A wire network of eight cells at flux 1/4 per square

1 2 · ·
3 4 5 6
7 8 5 ·

Equal digits mark the unit squares of one cell, and thin wires follow the cells' outlines. With f = 1/4 flux quanta per square, bound the lowest eigenvalue λ of (−i d/ds − a)², where a is the vector potential along a wire and junctions are Kirchhoff. In a superconductor, λ sets the Little–Parks shift of Tc.

Bounds are rounded outwards (lower ones down, upper ones up). Percentages come from the printed bounds.

From the picture's lower left corner, the junctions are at A(1, 3), B(0, 2), C(1, 2), D(2, 2), E(3, 2), F(0, 1), G(1, 1), H(2, 1), I(3, 1), J(1, 0), K(2, 0). A ring of length P whose flux is δ from an integer costs at least (2πδ/P)². Share out each wire's kinetic energy among rings:

cells enclosed | wires | P | flux | level | share | share×level ≥
1 | AB AC BC | 4 | 1/4 | π²/64 | 1/10 | 0.015
5 | DE DH EI HK IK | 6 | 1/2 | π²/36 | 2/5 | 0.109
6 | EI EI′ | 4 | 1/4 | π²/64 | 3/5 | 0.092
7 | FG FJ GJ | 4 | 1/4 | π²/64 | 1/10 | 0.015
8 | GH GJ HK JK | 4 | 1/4 | π²/64 | 1/10 | 0.015
1, 2 | AB AD BC CD | 6 | 1/2 | π²/36 | 3/10 | 0.082
1, 3 | AB AC BF CG FG | 6 | 1/2 | π²/36 | 1/5 | 0.054
2, 4 | AC AD CG DH GH | 6 | 1/2 | π²/36 | 1/10 | 0.027
3, 4 | BC BF CD DH FG GH | 6 | 1/2 | π²/36 | 1/10 | 0.027
3, 7 | BC BF CG FJ GJ | 6 | 1/2 | π²/36 | 1/5 | 0.054
4, 8 | CD CG DH GJ HK JK | 6 | 1/2 | π²/36 | 1/10 | 0.027
7, 8 | FG FJ GH HK JK | 6 | 1/2 | π²/36 | 1/5 | 0.054
2, 4, 5, 6, 8 | AC AD CG DE EI′ GJ IK JK | 12 | 3/2 | π²/144 | 2/5 | 0.027

No wire's shares may exceed 1 in all, and each wire collects share×level from every ring through it. The phase θ is for later.

wire | cells beside it | ℓ | θ = 2πf∫x dy | share used | cost per probability
AB | 1 | 2 | 0 | 3/5 | 0.015 + 0.082 + 0.054 = 0.151
AC | 1, 2 | 1 | −π/2 | 4/5 | 0.015 + 0.054 + 0.027 + 0.027 = 0.123
AD | 2 | 2 | −π | 4/5 | 0.082 + 0.027 + 0.027 = 0.136
BC | 1, 3 | 1 | 0 | 7/10 | 0.015 + 0.082 + 0.027 + 0.054 = 0.178
BF | 3 | 1 | 0 | 1/2 | 0.054 + 0.027 + 0.054 = 0.135
CD | 2, 4 | 1 | 0 | 1/2 | 0.082 + 0.027 + 0.027 = 0.136
CG | 3, 4 | 1 | −π/2 | 1 | 0.054 + 0.027 + 0.054 + 0.027 + 0.027 = 0.189
DE | 5 | 1 | 0 | 4/5 | 0.109 + 0.027 = 0.136
DH | 4, 5 | 1 | −π | 7/10 | 0.109 + 0.027 + 0.027 + 0.027 = 0.190
EI | 5, 6 | 1 | −3π/2 | 1 | 0.109 + 0.092 = 0.201
EI′ | 6 | 3 | −2π | 1 | 0.092 + 0.027 = 0.119
FG | 3, 7 | 1 | 0 | 3/5 | 0.015 + 0.054 + 0.027 + 0.054 = 0.150
FJ | 7 | 2 | 0 | 1/2 | 0.015 + 0.054 + 0.054 = 0.123
GH | 4, 8 | 1 | 0 | 1/2 | 0.015 + 0.027 + 0.027 + 0.054 = 0.123
GJ | 7, 8 | 1 | −π/2 | 9/10 | 0.015 + 0.015 + 0.054 + 0.027 + 0.027 = 0.138
HK | 5, 8 | 1 | −π | 4/5 | 0.109 + 0.015 + 0.027 + 0.054 = 0.205
IK | 5 | 2 | −3π/2 | 4/5 | 0.109 + 0.027 = 0.136
JK | 8 | 1 | 0 | 4/5 | 0.015 + 0.027 + 0.054 + 0.027 = 0.123

The cheapest wire bounds the whole, so λ ≥ 0.119, set by EI′. From above, London's trial state has constant modulus. If its phase winds (0, 0, 1, 0, 1, 0, 0, 0) times around the cells, its loop currents 2πj obey Kirchhoff's equations, with lengths as resistances and winding − flux as the source:

4j₁ − j₂ − j₃ = −1/4
−j₁ + 4j₂ − j₄ = −1/4
−j₁ + 4j₃ − j₄ − j₇ = 1 − 1/4
−j₂ − j₃ + 4j₄ − j₅ − j₈ = −1/4
−j₄ + 6j₅ − j₆ − j₈ = 1 − 1/2
−j₅ + 4j₆ = −1/4
−j₃ + 4j₇ − j₈ = −1/4
−j₄ − j₅ − j₇ + 4j₈ = −1/4

Thus j ≈ (−0.0459, −0.0865, 0.1529, −0.0501, 0.0549, −0.0488, −0.0422, −0.0719), and Σj×(right side) ≈ 0.2285. Times 4π², over the total length 24, this gives λ ≤ 0.3759. The windings (0, 0, 0, 0, 1, 0, 0, 0) give the next-lowest value, 0.4121.

Solving on each wire gives an exact count. The levels below k² number Σ⌊kℓ/π⌋ plus the negative pivots of the Hermitian matrix with diagonal Σ cot kℓ and off-diagonals −Σexp(iθ)/sin kℓ.

Here every kℓ is below π, so only the pivots count.

k | pivots, A to K | count
0.4955 | 3.16, 3.90, 4.71, 4.80, 2.86, 2.87, 4.93, 3.64, 0.529, 2.82, 0.0045 | 0
0.4956 | 3.16, 3.90, 4.70, 4.80, 2.86, 2.86, 4.93, 3.64, 0.528, 2.81, −0.00074 | 1

The count gives 0.245520 ≤ λ ≤ 0.245620. The rings reach 48% of that upper bound, and London's exceeds it by 53%.

The three methods at this and other fields:

flux f | rings' bound, best shares | λ | London's bound | windings
1/16 | 0.0249 | 0.0412 to 0.0413 | 0.0418 | (0, 0, 0, 0, 0, 0, 0, 0)
1/8 | 0.0732 | 0.150 to 0.151 | 0.167 | (0, 0, 0, 0, 0, 0, 0, 0)
3/16 | 0.102 | 0.198 to 0.199 | 0.268 | (0, 0, 0, 0, 1, 0, 0, 0)
1/4 | 0.123 | 0.245520 to 0.245620 | 0.376 | (0, 0, 1, 0, 1, 0, 0, 0)
3/8 | 0.124 | 0.317 to 0.318 | 0.512 | (0, 1, 1, 0, 1, 0, 0, 0)
1/2 | 0.154 | 0.341 to 0.342 | 0.500 | (0, 1, 1, 0, 1, 0, 0, 1)